The spectral gap from a supersymmetric partner

(a) On the line let W = x³/4 − 1 and H₋ = −d²/dx² + W² − W′. Its gap Δ is the slowest relaxation rate of the diffusion dX = −2W(X)dt + √2·dB. Bound Δ.
(b) As in (a), with W = x³/4 − 3.

Bounds are rounded outwards (lower ones down, upper ones up). Percentages come from the rounded numbers as printed.

(a) With Q = d/dx + W, H₋ = Q†Q annihilates the normalizable exp(−∫W). QQ† has the same spectrum without that zero, so Δ is the lowest level of H = QQ† = −d²/dx² + V, with V = W² + W′. Here V = x⁶/16 − x³/2 + 3x²/4 + 1.

The Bakry–Émery bound Δ ≥ inf 2W′ says nothing, as 2W′ = 3x²/2 gets down to 0.

For real w(x), integrating ‖ψ′ + wψ‖² by parts gives H = A†A + U, with A = d/dx + w and U = V + w′ − w². As A†A ≥ 0, Δ ≥ inf U, and a number lies under U if the difference can be written with no negative term.

With w = ax, U = x⁶/16 − x³/2 + (3/4 − a²)x² + a + 1, and inf U is largest near a = 0.527. For w = x/2,
  w′ = 1/2 and w² = x²/4
  U = x⁶/16 − x³/2 + x²/2 + 3/2
  U − 3/2 = x⁶/16 − x³/2 + x²/2 = x²(x − 4/3)²[(1/16)(x + 4/3)² + 11/72] + (5/72)x²(x − 2/3)² ≥ 0
so Δ ≥ 3/2 = 1.5.

With w = kx² + bx + a, U = x⁶/16 − k²x⁴ − (2bk + 1/2)x³ + (−2ak − b² + 3/4)x² + (2k − 2ab)x − a² + b + 1, and inf U is largest near a = −0.268, b = 0.784 and k = −0.0970. For w = −x²/8 + 3x/4 − 1/4,
  w′ = 3/4 − x/4 and w² = x⁴/64 − 3x³/16 + 5x²/8 − 3x/8 + 1/16
  U = x⁶/16 − x⁴/64 − 5x³/16 + x²/8 + x/8 + 27/16
  U − 13/8 = (x − 5/4)²[(1/16)x²(x + 5/4)² + (23/128)(x + 35/92)² + 517/94208] + (1/512)(x − 81/32)² + 407/524288 ≥ 0
so Δ ≥ 13/8 = 1.625.

No orthogonality is needed for an upper bound on the partner. Take ψ = φ = e^(−(x − 1/4)²/2), so that ψ′/φ = 1/4 − x. Averaging over the normalized φ², x is Gaussian with mean 1/4 and variance 1/2, so ⟨x⟩ = 1/4, ⟨x²⟩ = 9/16, ⟨x³⟩ = 25/64 and ⟨x⁶⟩ = 10681/4096. Then
  kinetic = ⟨x² − x/2 + 1/16⟩ = 9/16 − 1/8 + 1/16 = 1/2
  potential = ⟨x⁶/16 − x³/2 + 3x²/4 + 1⟩ = 10681/65536 − 25/128 + 27/64 + 1 = 91065/65536
and Δ ≤ 1/2 + 91065/65536 < 1.890.

So 1.625 ≤ Δ ≤ 1.890, a gap of 14% of Δ itself. Numerically (uncertified) Δ ≈ 1.8624. On the same scale the lower bounds 1.500 and 1.625 miss it by 19% and 13%, and the upper by 1.5%.

(b) Here V = x⁶/16 − 3x³/2 + 3x²/4 + 9.

The Bakry–Émery bound Δ ≥ inf 2W′ says nothing, as 2W′ = 3x²/2 gets down to 0.

With w = kx³ + bx + a, U = (1/16 − k²)x⁶ − 2bkx⁴ − (2ak + 3/2)x³ + (−b² + 3k + 3/4)x² − 2abx − a² + b + 9, and inf U is largest near a = −1.36, b = −0.315 and k = 0.250. For w = x³/4 − 31x/100 − 34/25,
  w′ = 3x²/4 − 31/100 and w² = x⁶/16 − 31x⁴/200 − 17x³/25 + 961x²/10000 + 527x/625 + 1156/625
  U = 31x⁴/200 − 41x³/50 + 14039x²/10000 − 527x/625 + 17101/2500
  U − 667/100 = (31/200)(x² − 82x/31 + 1)² + (841/96250)(x − 77/58)² + 617x²/954800 ≥ 0
so Δ ≥ 667/100 = 6.67.

Take ψ = φ = e^(−3(x − 2)²/2), so that ψ′/φ = 6 − 3x. Averaging over the normalized φ², x is Gaussian with mean 2 and variance 1/6, so ⟨x⟩ = 2, ⟨x²⟩ = 25/6, ⟨x³⟩ = 9 and ⟨x⁶⟩ = 7853/72. Then
  kinetic = ⟨9x² − 36x + 36⟩ = 75/2 − 72 + 36 = 3/2
  potential = ⟨x⁶/16 − 3x³/2 + 3x²/4 + 9⟩ = 7853/1152 − 27/2 + 25/8 + 9 = 6269/1152
and Δ ≤ 3/2 + 6269/1152 = 7997/1152 < 6.942.

So 6.670 ≤ Δ ≤ 6.942, a gap of 4.0% of Δ itself. Numerically (uncertified) Δ ≈ 6.7285. On the same scale the lower bound misses it by 0.87%, and the upper by 3.2%.